Magnetization steps of spins 1/2 on a gyroelongated square bipyramid

All 10 sites have spin s = 1/2. H = Σ J Sᵢ·Sⱼ over 24 bonds:
J = 1 on the path 1–2–…–8, 1–4, 1–5, 1–6, 1–9, 2–6, 2–7, 2–9, 3–7, 3–8, 3–9, 4–8, 4–9, 5–8, 5–10, 6–10, 7–10, 8–10
Bound the lowest energy E(S) of each total spin. With M the total Sᶻ, which M are provably the ground state's in H − hM?

Bounds on E(S) are rounded outwards (lower ones down, upper ones up). Gaps, steps and percentages come from the printed numbers.

The polarized state has E(5) = 24×0.25 = 6. A magnon Σ uᵢS⁻ᵢ lowers this by ε if εuᵢ = Σⱼ J sⱼ(uᵢ − uⱼ). Here Σⱼ J sⱼ is 2.5 on {1…8} and 2 on {9,10}, which leads to ε(ε − 5/2)(ε − 7/2)²(ε² − (9/2)ε + 4)(ε² − 5ε + 23/4)² = 0. The largest ε is 3.5 (2-fold). Magnons are bosons whose hard cores and SᶻSᶻ repulsion (J > 0) only raise the energy, so E(5 − k) ≥ 6 − 3.5k, and ε is the saturation field. A mode with this ε has u = 1 on {1,3} and −1 on {2,4}, and 0 elsewhere.

For S = 3, split H − 3.75M into solvable pieces and their symmetry images, whose minima add up to a lower bound. S(A) sums the spins on the sites A. M′ is a piece's own M:
  0.25 S(1,2,6)² − 0.75M′ is least at spin 1/2: 0.25×0.75 − 0.75×(1/2) = −0.1875 [8 images]
  0.25 S(1,2,9)² − 0.75M′ is least at spin 1/2: 0.25×0.75 − 0.75×(1/2) = −0.1875 [8 images]
Bonds in several pieces get their full J: 2×0.5 = 1 on 1–2, 1–5, 1–9 (and bonds equivalent by symmetry). The pieces' fields total 5×0.75 = 3.75 on 1…8; 4×0.75 = 3 on 9, 10. The field missing on single spins costs at most 2×0.75×(1/2) = 0.75. Subtract the squares' s(s+1) terms, 9. The sum is −8×0.1875 − 8×0.1875 − 0.75 − 9 = −12.75, so at M = S, E(S) ≥ −12.75 + 3.75S.

A moment bound minimizes ⟨H⟩ requiring only ⟨O†O⟩ ≥ 0 for spin polynomials O of a given degree (at degree 3, scalars and vectors on connected sites), and that S² acts as S(S+1) in the moments used. From degree 2 it also uses two facts about a sector's lowest state: ⟨[H, Sᵢ·Sⱼ×Sₖ]⟩ = 0, and ⟨[O, [H, O]]⟩ ≥ 0 for O = Σ c Sᵢ·Sⱼ. At S = 3 the sizes are 7 (<0.1 s), 63 (<0.1 s) and 290 (0.4 s) moments. Certified bounds on E(S), with the pieces retuned for each S:
S | multiplets | magnons ≥ | pieces ≥ | degree 1 ≥ | degree 2 ≥ | degree 3 ≥ | trial ≤
4 | 9 | 2.500 | 2.250 | −0.834 | 2.329 | 2.499 | 2.500
3 | 35 | −1.000 | −1.500 | −3.501 | −0.728 | −0.629 | −0.618
2 | 75 | −4.500 | −5.000 | −5.501 | −2.963 | −2.864 | −2.714
1 | 90 | −8.000 | −6.000 | −6.834 | −4.436 | −4.310 | −4.215
0 | 42 | −11.500 | −6.000 | −7.501 | −5.112 | −4.966 | −4.965

Relative to the spectrum's width, about 6 + 4.965 = 10.965, the worst gaps to the trial energies are 60% for magnons (at S = 0), 21% for pieces (at S = 2), 30% for degree 1 (at S = 4), 2.3% for degree 2 (at S = 2) and 1.4% for degree 3 (at S = 2).

M = S is lowest wherever its trial energy − hS is below the lower bound − hS′ of every other spin S′. That proves these steps below saturation:
  M = 0 between h = 0 and −4.31 + 4.965 = 0.655
  M = 1 between h = −4.215 + 4.966 = 0.751 and −2.864 + 4.215 = 1.351
  M = 2 between h = −2.714 + 4.31 = 1.596 and −0.629 + 2.714 = 2.085
  M = 3 between h = −0.618 + 2.864 = 2.246 and 2.5 + 0.618 = 3.118
  M = 4 between h = 2.5 + 0.629 = 3.129 and 6 − 2.5 = 3.5
The widest of these, at 3/5 of the full M, spans 25% of the saturation field.